Ten quantum particles joined as a tree with seven leaves: bounds from springs

Ten distinguishable particles of mass 1 move in the two-dimensional continuum at zero total momentum. They are bonded along 1–2, 1–3, 1–4, 1–5, 1–6, 1–7, 2–8, 2–10, 8–9, and H = Σpᵢ²/2mᵢ + Σ_bonds v(r), with ħ = 1. Bound the ground-state energy E for v = −1/r and v = r.

Bounds are rounded outwards (lower ones down, upper ones up), and the constants in their formulas in the safe direction. Percentages come from the printed numbers.

If the kinetic energy is at least Σap², with each p conjugate to its bond, then E is at least the sum of the lowest levels e(a) of ap² + v. The naive split divides each particle's 1/2m equally among its bonds. Any springs kr²/2 on the bonds give a split that wastes nothing: if their ground state has ⟨r²⟩ = D on a bond, then a = kD²/2 and p = Σₗ⟨rₗ·r⟩pₗ/⟨r²⟩ (optimized Hall–Post). In the tables D, a and e are rounded down in turn, and sums count each bond of a row. For k = 1 the normal modes' z = ω² solve (z − 1)⁴(z⁵ − 14z⁴ + 63z³ − 108z² + 63z − 10) = 0, and are 0.254, 0.669, 1, 1, 1, 1, 2.19, 3.80, 7.09, so Σω = ΣD ≈ 11.41.
bonds | naive a | D | a
1–2 | 1/12 + 1/6 = 1/4 | 1.12785 | 0.63602
1–3, 1–4, 1–5, 1–6, 1–7 | 1/12 + 1/2 = 7/12 | 1.27164 | 0.80853
2–8 | 1/6 + 1/4 = 5/12 | 1.25077 | 0.78221
2–10 | 1/6 + 1/2 = 2/3 | 1.32125 | 0.87285
8–9 | 1/4 + 1/2 = 3/4 | 1.35452 | 0.91736

For v = −1/r, scaling gives e(a) = −1/a. The best springs obey k ∝ 1/D^(3/2), solved by iteration (0.09 s) and rounded.
bond | naive e | e at k = 1 | tuned k | D | a | e
1–2 | −4.0000 | −1.5723 | 1 | 1.1805 | 0.6967 | −1.4354
1–3 (×5) | −1.7143 | −1.2369 | 0.66 | 1.5583 | 0.8013 | −1.2480
2–8 | −2.4000 | −1.2785 | 0.69 | 1.5096 | 0.7862 | −1.2720
2–10 | −1.5000 | −1.1457 | 0.56 | 1.7388 | 0.8465 | −1.1814
8–9 | −1.3334 | −1.0901 | 0.47 | 1.9530 | 0.8963 | −1.1157
Summing over bonds gives E ≥ −17.8049 (naive), −11.2711 (k = 1) and −11.2445 (tuned k). Parabolas α + 0.369 kr²/2 that touch v lie above it, so envelope theory gives Σα + Σω ≤ −8.4335 + 9.2564 × √0.369, and E ≤ −2.8106. A Gaussian with variances sD has ⟨H⟩ ≤ 2.3141/s − 9.0407/√s, so E ≤ −8.8300 at s = 0.262. Write it as exp(−ρ²/4s). Any function of this hyperradius ρ sees at most −0.51425∇² − 36.731/ρ in 18 dimensions, the operator that reproduces those terms, so E ≤ −9.0780. On a tree, a product of two-body ground states has no cross terms, so E ≤ 9 e(1) ≤ −9.0000.
Thus −11.2445 ≤ E ≤ −9.0780. Relative to the best upper bound, the three splits fall short by 96%, 24% and 24%, and the envelope misses by 69%. Tuning the springs closes 1% of the gap left at k = 1.

For v = r, scaling gives e(a) ≥ 1.73721 a^(1/3). The best springs obey k ∝ 1/√D, solved by iteration (0.1 s) and rounded.
bond | naive e | e at k = 1 | tuned k | D | a | e
1–2 | 1.094 | 1.49397 | 1 | 1.13698 | 0.64636 | 1.50202
1–3 (×5) | 1.451 | 1.61839 | 0.93 | 1.31768 | 0.80737 | 1.61762
2–8 | 1.297 | 1.60063 | 0.94 | 1.29046 | 0.78268 | 1.60095
2–10 | 1.517 | 1.66021 | 0.91 | 1.38186 | 0.86883 | 1.65766
8–9 | 1.578 | 1.68797 | 0.89 | 1.43358 | 0.91454 | 1.68624
Summing over bonds gives E ≥ 12.741 (naive), 14.53473 (k = 1) and 14.53497 (tuned k). Parabolas α + 0.917 kr²/2 that touch v lie above it, so envelope theory gives Σα + Σω ≤ 5.269 + 11.011 × √0.917, and E ≤ 15.814. A Gaussian with variances sD has ⟨H⟩ ≤ 2.7527/s + 12.928 √s, so E ≤ 14.590 at s = 0.566. Functions of its hyperradius see at most −0.61172∇² + 3.0898 ρ in 18 dimensions, so E ≤ 14.581. On a tree, a product of two-body ground states has no cross terms, so E ≤ 9 e(1) ≤ 15.635, as e(1) ≤ 1.73722.
Thus 14.53497 ≤ E ≤ 14.581. Relative to the best upper bound, the three splits fall short by 13%, 0.32% and 0.32%, and the envelope misses by 8.5%. Tuning the springs closes under 1% of the gap left at k = 1.